A moment bootstrap for the site-dependent Hubbard model on the Lieb lattice at n = 14/9

Spin-½ electrons move on an infinite two-dimensional lattice with sites A, B and C in each cell. Each cell's bonds, with the far end's cell offset in brackets, are A–B, A–C, B–A(1,0), C–A(0,1). Coordination numbers are 4 for A, and 2 for B and C.

  H = −Σ_bonds t T_ij + Σ_sites U d_i,

with T_ij = Σ_σ (c†_iσ c_jσ + h.c.), n_i = n_i↑ + n_i↓ and d_i = n_i↑ n_i↓. Here t = 1; U = 8 on A; U = 0 on B and C. There are n = 14/9 electrons per site, or 14/3 per cell, and e is the ground-state energy per site. Which families of operators raise the lower bound on e most?

Bounds on e are rounded outwards (lower ones down, upper ones up). Gaps and percentages come from the rounded bounds.

For any operators O_a, the matrix ⟨O_a† O_b⟩ is positive semidefinite. The expectation values (moments) of a ground state averaged over the symmetries of H obey this. So the least energy of all symmetric moments that do, and that have the given density, is a lower bound, which a sum of squares certifies. Sites are named by position, so B10 is site B of cell (1,0). The equations of motion
  [c↑(A11), H] = −[c↑(B01) + c↑(C10) + c↑(B11) + c↑(C11)] + 8 n↓(A11) c↑(A11),
  [c↑(B00), H] = −[c↑(A00) + c↑(A10)]
suggest which O to try.

Positive density matrices on single bonds, kept throughout, give e ≥ −0.8094. At that optimum the amplitudes g = ⟨c†_i↑ c_j↑⟩ around site A have Σg² = 4 × 0.1914² ≈ 0.147, within Pauli's limit ⟨n↑⟩(1 − ⟨n↑⟩) = 0.490 × 0.510 ≈ 0.250. Operators are taken from windows: those of radius 0 to 3, counted in bonds, around the site B00 hold 1, 3, 9 and 15 sites. Taking as O every c_i and c†_i in the largest window gives −0.7529. That optimum has Σg² = 4 × 0.1637² ≈ 0.107. The site is empty, spin up, spin down or doubly occupied with probabilities 0.0642, 0.4454, 0.4454 and 0.0450, for which Cauchy–Schwarz allows 0.4454(√0.0642 + √0.0450)² ≈ 0.097, so no state has these moments. Adding b_iσ = (2n_i,−σ − 1)c_iσ gives −0.6308. With windows of radius 0, 1, 2 and 3 this bound is −0.8094, −0.7808, −0.6641 and −0.6308.

Upper bounds come from trial states. Uncorrelated sites, filled at random so as to minimize just the on-site terms, have energy 0. A Hartree–Fock state (local spins up to 0.37, a net spin of 0.11 per site) gives e ≤ −0.4605. Separate strips holding 11/12 of the bonds, in matrix-product states of bond dimension 120, give e ≤ −0.4843. A gap is the distance from a lower bound to −0.4843, relative to the energy 0.4843 gained over the uncorrelated sites.

Each round now tries every remaining family and keeps the best. One-site operators fill the window of radius 3, and the others that of radius 2, which has 8 bonds. Here a pair i, j is a bond; a triple i, j, k is any three connected sites; l is two bonds from i; ñ_i = n_i − 1; S is the spin. Adjoints and all spin components are included. The 3-site ρ is the density matrix of the sites A00 B00 C00, A00 B00 A10 and B00 A10 B10. A ground state also has ⟨[H, O]⟩ = 0, which is tried for number-conserving O of low degree whose equation needs no new moments. Trials above a size limit were skipped. Each entry is the rise of the rounded lower bound, in percent of the distance 0.1465 from −0.6308 to the upper bound, and 0 stands for anything under 0.05.
family | new moments at first | round 1 | round 2 | round 3 | round 4 | round 5
{n_i, n_i², S_i, c†_i c_j} | 154 | 27.6 | 0 | 0.4 | not tried | not tried
{c_i c_i, c_i c_j} | 51 | 33.7 | 0.1 | 0 | 0 | 0
ñ_i c_j | 101 | 14.4 | 0.8 | 1.3 | kept | kept
S_i c_j | 122 | 52.6 | kept | kept | kept | kept
c†_i c_j c_j | 101 | 0.5 | 0.8 | 0.9 | not tried | not tried
S_i S_j | 24 | 0 | 0 | 0 | 0 | 0
{c†_i b_j, b†_i b_j} | 213 | 0 | 0 | 0 | not tried | not tried
S_i b_j | 122 | 38.9 | 1.0 | not tried | not tried | not tried
ñ_i b_j | 101 | 10.6 | 0.5 | 1.0 | not tried | not tried
c†_i c_j c_k | 847 | 10.9 | 2.5 | kept | kept | kept
ñ_i c_l | 176 | 0.5 | 0.1 | not tried | not tried | not tried
S_i c_l | 222 | 5.7 | 1.6 | not tried | not tried | not tried
3-site ρ | 141 | 18.1 | 1.1 | 0.7 | 0.1 | 0.1
⟨[H, O]⟩ = 0 | 0 | 22.6 | 0.3 | 0.2 | 0.3 | kept
Most of what S_i b_j offered in round 1 is also supplied by S_i c_j. Most of what {c_i c_i, c_i c_j} offered in round 1 is also supplied by S_i c_j.

In the ladder each row adds to those above it. The last columns are some uncertified means at one optimum. Sums and limits use their unrounded values.
added | moments | largest matrix | seconds for this solve alone | lower bound | gap | d_i on A | T_ij | S_i·S_j | Σg² | its Cauchy–Schwarz limit
bonds only | 14 | 4 | <0.1 | −0.8094 | 67% | 0.079 | 0.766 | −0.053 | 0.147 | 0.147
c_i | 30 | 15 | <0.1 | −0.7529 | 55% | 0.045 | 0.655 | −0.079 | 0.107 | 0.097
b_i | 68 | 30 | <0.1 | −0.6308 | 30% | 0.043 | 0.559 | −0.046 | 0.078 | 0.118
S_i c_j | 190 | 46 | 0.2 | −0.5538 | 14% | 0.054 | 0.522 | −0.049 | 0.068 | 0.147
c†_i c_j c_k | 1269 | 124 | 5 | −0.5502 | 14% | 0.053 | 0.518 | −0.048 | 0.067 | 0.146
ñ_i c_j | 1523 | 140 | 10 | −0.5483 | 13% | 0.052 | 0.516 | −0.047 | 0.067 | 0.146
⟨[H, O]⟩ = 0 | 1523 | 140 | 10 | −0.5478 | 13% | 0.052 | 0.515 | −0.047 | 0.066 | 0.147
3-site ρ | 1592 | 140 | 9 | −0.5477 | 13% | 0.052 | 0.515 | −0.047 | 0.066 | 0.147

From the bound −0.5477 after round 5, leaving out b_i costs 0.0340; S_i c_j costs 0.0137; c_i costs 0.0102; c†_i c_j c_k costs 0.0032; ñ_i c_j costs 0.0011; ⟨[H, O]⟩ = 0 costs 0.0004; 3-site ρ costs 0.0001.

The gap 0.0634 of the best bound splits among the terms of H by the difference of their uncertified means:
term | coefficient per site | mean in the bound | in the best trial state | part of the gap
d_i on A | 8/3 | 0.0524 | 0.0447 | −0.021
T_ij | −4/3 | 0.5155 | 0.4526 | 0.084

Result: −0.5477 ≤ e ≤ −0.4843, a gap of 13%. The best mean-field energy found, −0.4605, is too high by 0.0238 to 0.0872.